Sturmian bounds for H₇⁶⁺ as a piece of the triangular lattice

Nuclei 1–7, each of charge 1, are fixed in the xy plane at (0,0), (1,1), (2,2), (3,1), (4,0), (5,1) and (6,0), with x in units of 0.5 and y in units of 0.5√3. An electron in ℝ³, at distances r₁, …, r₇ from them, has H = −½Δ − 1/r₁ − … − 1/r₇ in atomic units. We enclose its ground energy E.

Bounds are rounded outwards (lower ones down, upper ones up), and the ratios Mv/v up for E's lower bound and down for its upper one. Gaps and percentages of −E come from the printed bounds.

The point group is Cs, and no two sites are equivalent. The table gives the distances Rᵢⱼ, the potential of the other charges Zⱼ, and ⟨H⟩ (rounded up) in each nucleus's own 1s orbital. Distances, overlaps and matrices are shown rounded, but used unrounded.
site | to 1 | to 2 | to 3 | to 4 | to 5 | to 6 | to 7 | Σ Zⱼ/Rᵢⱼ | 1s energy
1 | 0 | 1 | 2 | 1.73 | 2 | 2.65 | 3 | 3.29 | −3.40
2 | 1 | 0 | 1 | 1 | 1.73 | 2 | 2.65 | 4.46 | −4.05
3 | 2 | 1 | 0 | 1 | 2 | 1.73 | 2.65 | 3.96 | −3.80
4 | 1.73 | 1 | 1 | 0 | 1 | 1 | 1.73 | 5.15 | −4.47
5 | 2 | 1.73 | 2 | 1 | 0 | 1 | 1 | 4.58 | −4.16
6 | 2.65 | 2 | 1.73 | 1 | 1 | 0 | 1 | 4.46 | −4.05
7 | 3 | 2.65 | 2.65 | 1.73 | 1 | 1 | 0 | 3.67 | −3.55
Site 4 gives E ≤ −4.47, and merging all 7 units of charge gives E ≥ −24.5.

In the inner product of −½Δ + k²/2, k/rᵢ = Σₙ Pᵢₙ/n, where Pᵢₙ projects on the n² Sturmians of shell n about site i (hydrogen orbitals, all with exponent k). So H ≥ −k²/2 exactly when K = Σ ZᵢPᵢₙ/n is at most k (Birman–Schwinger). Past shell N, replacing 1/n by 1/(N+1) raises K and gives a lower bound on E, while replacing it by 0 gives an upper bound. As Σₙ Pᵢₙ = 1, either leaves a finite matrix.

For N = 1, K ≤ 3.5 + ½Σ ZᵢPᵢ₁, and that sum's nonzero eigenvalues are those of Mᵢⱼ = S(Rᵢⱼ)Zⱼ, with the overlap S(R) = (1+kR)e^(−kR). For a positive v, the top one lies between the least and greatest (Mv)ᵢ/vᵢ (Collatz–Wielandt). At k = 4.2, S(1) = 0.078, S(1.73) = 0.0057, S(2) = 0.0021 and the rest are under 0.0005. Here are M and a v:
M | 1 | 2 | 3 | 4 | 5 | 6 | 7 | v | Mv/v
1 | 1 | 0.078 | 0.002 | 0.006 | 0.002 | <0.001 | <0.001 | 1 | 1.089
2 | 0.078 | 1 | 0.078 | 0.078 | 0.006 | 0.002 | <0.001 | 1 | 1.242
3 | 0.002 | 0.078 | 1 | 0.078 | 0.002 | 0.006 | <0.001 | 1 | 1.167
4 | 0.006 | 0.078 | 0.078 | 1 | 0.078 | 0.078 | 0.006 | 1 | 1.324
5 | 0.002 | 0.006 | 0.002 | 0.078 | 1 | 0.078 | 0.078 | 1 | 1.244
6 | <0.001 | 0.002 | 0.006 | 0.078 | 0.078 | 1 | 0.078 | 1 | 1.242
7 | <0.001 | <0.001 | <0.001 | 0.006 | 0.078 | 0.078 | 1 | 1 | 1.163
So K ≤ 3.5 + 1.324/2 ≤ 4.2, and E ≥ −8.82.
For the upper bound, K ≥ Σ ZᵢPᵢ₁. At k = 2.15, S(1) = 0.367, S(1.73) = 0.114, S(2) = 0.072, S(2.65) = 0.023 and S(3) = 0.012. Here are M and a v:
M | 1 | 2 | 3 | 4 | 5 | 6 | 7 | v | Mv/v
1 | 1 | 0.367 | 0.072 | 0.114 | 0.072 | 0.023 | 0.012 | 3 | 2.202
2 | 0.367 | 1 | 0.367 | 0.367 | 0.114 | 0.072 | 0.023 | 5 | 2.342
3 | 0.072 | 0.367 | 1 | 0.367 | 0.072 | 0.114 | 0.023 | 5 | 2.165
4 | 0.114 | 0.367 | 0.367 | 1 | 0.367 | 0.367 | 0.114 | 7 | 2.267
5 | 0.072 | 0.114 | 0.072 | 0.367 | 1 | 0.367 | 0.367 | 6 | 2.230
6 | 0.023 | 0.072 | 0.114 | 0.367 | 0.367 | 1 | 0.367 | 6 | 2.205
7 | 0.012 | 0.023 | 0.023 | 0.114 | 0.367 | 0.367 | 1 | 4 | 2.365
So K reaches 2.165 ≥ 2.15, and E ≤ −2.31125.

More shells, with k tuned, give these bounds in interval arithmetic. Only functions invariant under Cs are needed, as the ground state is positive.
N | functions | tail 7/(N+1) | lower | upper | gap/(−E) | time
1 | 7 | 7/2 | −8.51 | −2.42 | 114% | 70 ms
2 | 28 | 7/3 | −5.99 | −3.73 | 42% | 50 ms
3 | 70 | 7/4 | −5.50 | −4.63 | 16% | 60 ms
4 | 140 | 7/5 | −5.39 | −5.09 | 5.6% | 80 ms
6 | 392 | 1 | −5.347 | −5.301 | 0.86% | 0.3 s
8 | 840 | 7/9 | −5.340 | −5.324 | 0.30% | 1.5 s
10 | 1540 | 7/11 | −5.3376 | −5.3301 | 0.14% | 4.5 s
From N = 6 to 10 the gap falls like N^−3.6. The upper bound passes site 4's −4.47 by N = 3. An uncertified Ritz calculation in 337 Gaussians gives −5.3347.

A cut only misprices the weight beyond it. Here, uncertified, are the N = 10 trial state's weights ⟨Pᵢₙ⟩ in percent, the Gaussians' ⟨1/rᵢ⟩ = −∂E/∂Zᵢ, and the same derivative of the N = 2 lower bound.
site | n=1 | 2 | 3 | 4 | 5 | 6 | n>6 | ⟨1/rᵢ⟩ | at N=2
1 | 1.9 | 9.3 | 24.5 | 32.0 | 20.2 | 6.7 | 5.4 | 0.587 | 0.906
2 | 15.3 | 29.2 | 29.8 | 16.5 | 5.8 | 1.7 | 1.7 | 0.940 | 1.18
3 | 10.3 | 27.7 | 34.1 | 18.3 | 6.0 | 1.8 | 1.8 | 0.861 | 1.11
4 | 47.8 | 37.4 | 12.5 | 1.2 | 0.6 | 0.1 | 0.4 | 1.47 | 1.66
5 | 23.9 | 37.5 | 26.4 | 8.7 | 2.0 | 0.6 | 0.9 | 1.12 | 1.44
6 | 20.5 | 36.1 | 28.4 | 10.5 | 2.6 | 0.8 | 1.1 | 1.06 | 1.42
7 | 5.1 | 17.6 | 29.8 | 25.1 | 13.1 | 5.2 | 4.1 | 0.703 | 1.11
So ⟨−½Δ⟩ ≈ −5.335 + 0.587 + 0.940 + 0.861 + 1.47 + 1.12 + 1.06 + 0.703 ≈ 1.4. Cutting only some sites from 8 shells to 2 drops the lower bound from −5.340 to −5.520 for {1} (3.4% of −E), −5.478 for {7} (2.6%), −5.415 for {3} (1.4%), −5.411 for {2} (1.3%), −5.380 for {6} (0.75%), −5.372 for {5} (0.60%) and −5.348 for {4} (0.15%).

Changing the charge of {5}, at N = 8:
charge | E
0.25 | [−4.615, −4.599]
0.5 | [−4.835, −4.820]
0.75 | [−5.075, −5.060]
1 | [−5.340, −5.324]
1.25 | [−5.638, −5.619]
1.5 | [−5.976, −5.951]
E is concave in it, with slope −⟨1/r₅⟩. So the chords from 1 to 0.75 and 1.25 prove 0.99 ≤ ⟨1/r₅⟩ ≤ 1.26.